Heat-bath dynamics of the Widom–Rowlinson chain

Each site of an infinite chain has a spin +, 0 or −. There may be no bond +− or −+. A configuration's weight has a factor 2 for each spin +. At rate 1 each site is redrawn given all the others. Bound the generator's gap Δ in equilibrium.

All bounds are rounded outwards (lower ones down, upper ones up). The percentage width comes from the printed bounds, as does the percentage after “at least”, which is rounded down.

Minus the generator is H = Σhᵢ, with projectors hᵢ = 1 − (conditional average over site i). In each context, with a dot for that site, the odds of +:0:− are
2:1:0 in +·+ +·0 0·+
2:1:1 in 0·0
0:1:1 in 0·− −·0 −·−
Elsewhere its value is forced.
The moves connect all fillings of 2 or more sites, so only constants are invariant.

Path coupling gives Δ ≥ κ if a one-site difference between two copies always heals faster, by κ, than it spreads. The same update rule extends to forbidden configurations, so the copies may pass through those. The difference heals at rate 1, and spreads at the total variation by which it shifts a neighbour's law. When the site beyond is +, 0, −, that is:
difference | either side | worst total
+/0 | 0, 1/4, 1/2 | 1
+/− | 2/3, 2/3, 1/2 | 4/3
0/− | 2/3, 1/2, 0 | 4/3
So κ = 1 − 4/3 = −1/3, which fails.

On 2 free sites (in parentheses) between fixed ones, the slowest blocks of H are
+(++,+0,0+,00,0−)0 (and 1 more with this spectrum): [[8,−4,−4,0,0], [−8,12,0,−4,0], [−8,0,14,−3,−3], [0,−8,−6,17,−3], [0,0,−6,−3,9]]/12, characteristic polynomial x(x − 1)(x − 2)(6x² − 12x + 5), eigenvalues 0, (6 − √6)/6, 1, (6 + √6)/6, 2
+(+0,00,0−)− (and 1 more with this spectrum): [[2,−2,0], [−4,7,−3], [0,−3,3]]/6, characteristic polynomial x(3x² − 6x + 2), eigenvalues 0, (3 − √3)/3, (3 + √3)/3
0(++,+0,0+,00,0−,−0,−−)0: [[8,−4,−4,0,0,0,0], [−8,14,0,−3,0,−3,0], [−8,0,14,−3,−3,0,0], [0,−6,−6,18,−3,−3,0], [0,0,−6,−3,15,0,−6], [0,−6,0,−3,0,15,−6], [0,0,0,0,−6,−6,12]]/12, characteristic polynomial x(x − 2)²(12x² − 19x + 6)(12x² − 29x + 16), eigenvalues 0, (19 − √73)/24, (29 − √73)/24, (19 + √73)/24, (29 + √73)/24, …
0(+0,00,0−,−0,−−)− (and 1 more with this spectrum): [[2,−1,0,−1,0], [−2,5,−2,−1,0], [0,−2,4,0,−2], [−2,−1,0,5,−2], [0,0,−2,−2,4]]/4, eigenvalues 0, 1/2, 1, 3/2, 2

A short certificate, checked exactly, is M = 0.5{h₁,h₂} + 0.5{h₂,h₃} + {h₁,h₃} + ΣᵢΣ_P aᵢ(P) Pᵢ ≥ 0, where h = ΣP, with one projector P for each context:
context | a₁, a₂, a₃ | 1 − Σa
+·+ | 0.15, 0.55, 0.15 | 0.15
+·0 | 0.18, 0.55, 0.12 | 0.15
0·+ | 0.1, 0.55, 0.2 | 0.15
0·0 | 0.26, 0.34, 0.25 | 0.15
0·− | 0, 0.45, 0.4 | 0.15
−·0 | 0.4, 0.4, 0.05 | 0.15
−·− | 0.1, 0.65, 0.1 | 0.15
The anticommutators have total weight 1 at each distance up to 2, as in H², and farther terms commute and have products ≥ 0. So the translates of M add up to at most H² − 0.15H, and Δ ≥ 0.15.

The transfer matrix on +, 0, − is [[2,1,0], [2,1,1], [0,1,1]]. From x³ − 4x² + 2x + 2 = 0 its top eigenvalue is 3.170, with left vector (1, 0.5850, 0.2696) and right (1, 1.170, 0.5392). Unrounded, these give P(++) = 0.345, P(+0) = 0.202, P(0+) = 0.202, P(00) = 0.118, P(0−) = 0.054, P(−0) = 0.054, P(−−) = 0.025.

Upper bounds. A test function Σₓe^(ikx)uₓ gives Δ ≤ f/S, its Dirichlet form over its variance, per site. Below, [w] is 1 where the string w occurs and 0 elsewhere. For u = spin at k = 0, f sums probability × rate × |change|² over one direction of each move that contributes: +(0→+)+ 0.109 × 2/3 × 1; +(0→+)0 0.0636 × 2/3 × 1; 0(0→+)+ 0.0636 × 2/3 × 1; 0(0→+)0 0.0372 × 1/2 × 1; 0(−→+)0 0.0372 × 1/2 × 4; 0(−→0)0 0.0372 × 1/4 × 1; 0(−→0)− 0.0172 × 1/2 × 1; −(−→0) 0.0251 × 1/2 × 1. S is the Fourier sum of the covariances at all distances, and both come from unrounded values. The best few distinct bounds from each length of string, with k the best multiple of π/2 or π/3 for each u:
u | mean | covariance at distance 0, 1, … | k | S | f | Δ ≤
spin | 0.467 | 0.408, 0.152, 0.0653 | 0 | 0.933 | 0.281 | 0.302
[+] | 0.546 | 0.248, 0.0461, 0.0276 | 0 | 0.43052 | 0.19457 | 0.452
[−] | 0.0794 | 0.0731, 0.0187, 0.00950 | 0 | 0.1422 | 0.04902 | 0.345
[0] − [−] | 0.295 | 0.367, −0.0525, 0.00927 | π | 0.4927 | 0.3162 | 0.642
[0−] | 0.0544 | 0.0514, −0.00296, 0.00245 | 0 | 0.05222 | 0.03187 | 0.611
[−−] | 0.0251 | 0.0244, 0.00728, 0.00187 | 0 | 0.0459 | 0.0330 | 0.719
[+0−] | 0.0293 | 0.0285, −0.000860, −0.000860 | π | 0.029805 | 0.028337 | 0.951
[0−−] | 0.0172 | 0.0169, −0.000294, −0.000294 | 0 | 0.01635 | 0.01399 | 0.856
Optimizing u on 2, 3, 4, 5, 6 sites (4, 10, 24, 58, 140 parameters, 0.1 s) gives Δ ≤ 0.267, 0.2499, 0.2485, 0.2482, 0.2481 at k = 0.

Lower bounds. Let εₘ be the least nonzero level of m consecutive terms with the worst fixed boundary. Terms more than 1 apart commute, so their products are ≥ 0, and ‖h‖ ≤ 1. Squaring the block and adding its translates, as Knabe did, then gives Δ ≥ (mεₘ − 1)/(m − 1). Gosset and Mozgunov's weights j(m + 1 − j) on the terms give (28/27)(ε₆ − 3/28) at m = 6. More flexibly, a semidefinite program makes Σᵢⱼhᵢhⱼ/(m − |i − j|) − γΣhᵢ/m + Y⊗1 − 1⊗Y ≥ 0 on the block, where Y acts on the excited states of m − 1 terms, within each class of strings that they connect. Over all translates Y cancels and only distant products are missing, so H² ≥ γH and Δ ≥ γ.
m | largest matrix | εₘ ≥ | that boundary | Knabe | Gosset–Mozgunov | unknowns in Y | γ | seconds
2 | 7 | 0.4226 | +…− | none | none | 9 | fails (≈ −0.14) | 0.03
3 | 17 | 0.3448 | 0…0 | 0.0172 | 0.0622 | 79 | 0.193 | 0.08
4 | 41 | 0.3034 | 0…− | 0.0712 | 0.123 | 528 | 0.234 | 0.2
5 | 99 | 0.2769 | −…− | 0.0961 | 0.146 | 3244 | 0.2434 | 11
6 | 239 | 0.2606 | −…− | 0.112 | 0.159 | – | not run | 0.1

What mattered at m = 4. Each version of that inequality is limited by a worst block state (uncertified), whose products at distance 0, 1, … add up to about the best γ, in units of its energy. With Y = 0 it has 14, 36, 36, 14% of its energy on successive terms (averaged over degenerate states), whereas Y forces equal shares.
version | % of its energy in the leading contexts | products by distance | γ
Y = 0 | 0·0: 49, 0·−: 10, −·0: 10, +·0: 9, the rest: 22 | 1.0000, −0.9507, 0.0386, 0.0003 | 0.0882
no products beyond distance 1 | 0·0: 49, 0·−: 11, −·0: 11, +·0: 10, the rest: 19 | 1.0000, −0.9255 | 0.0745
full | 0·0: 52, 0·−: 10, −·0: 10, +·0: 8, the rest: 20 | 1.000, −0.826, 0.054, 0.006 | 0.234

So 0.2434 ≤ Δ ≤ 0.2481, a width of 1.9% of the upper bound. The level ε₆ exceeds Δ by at least 5.0%.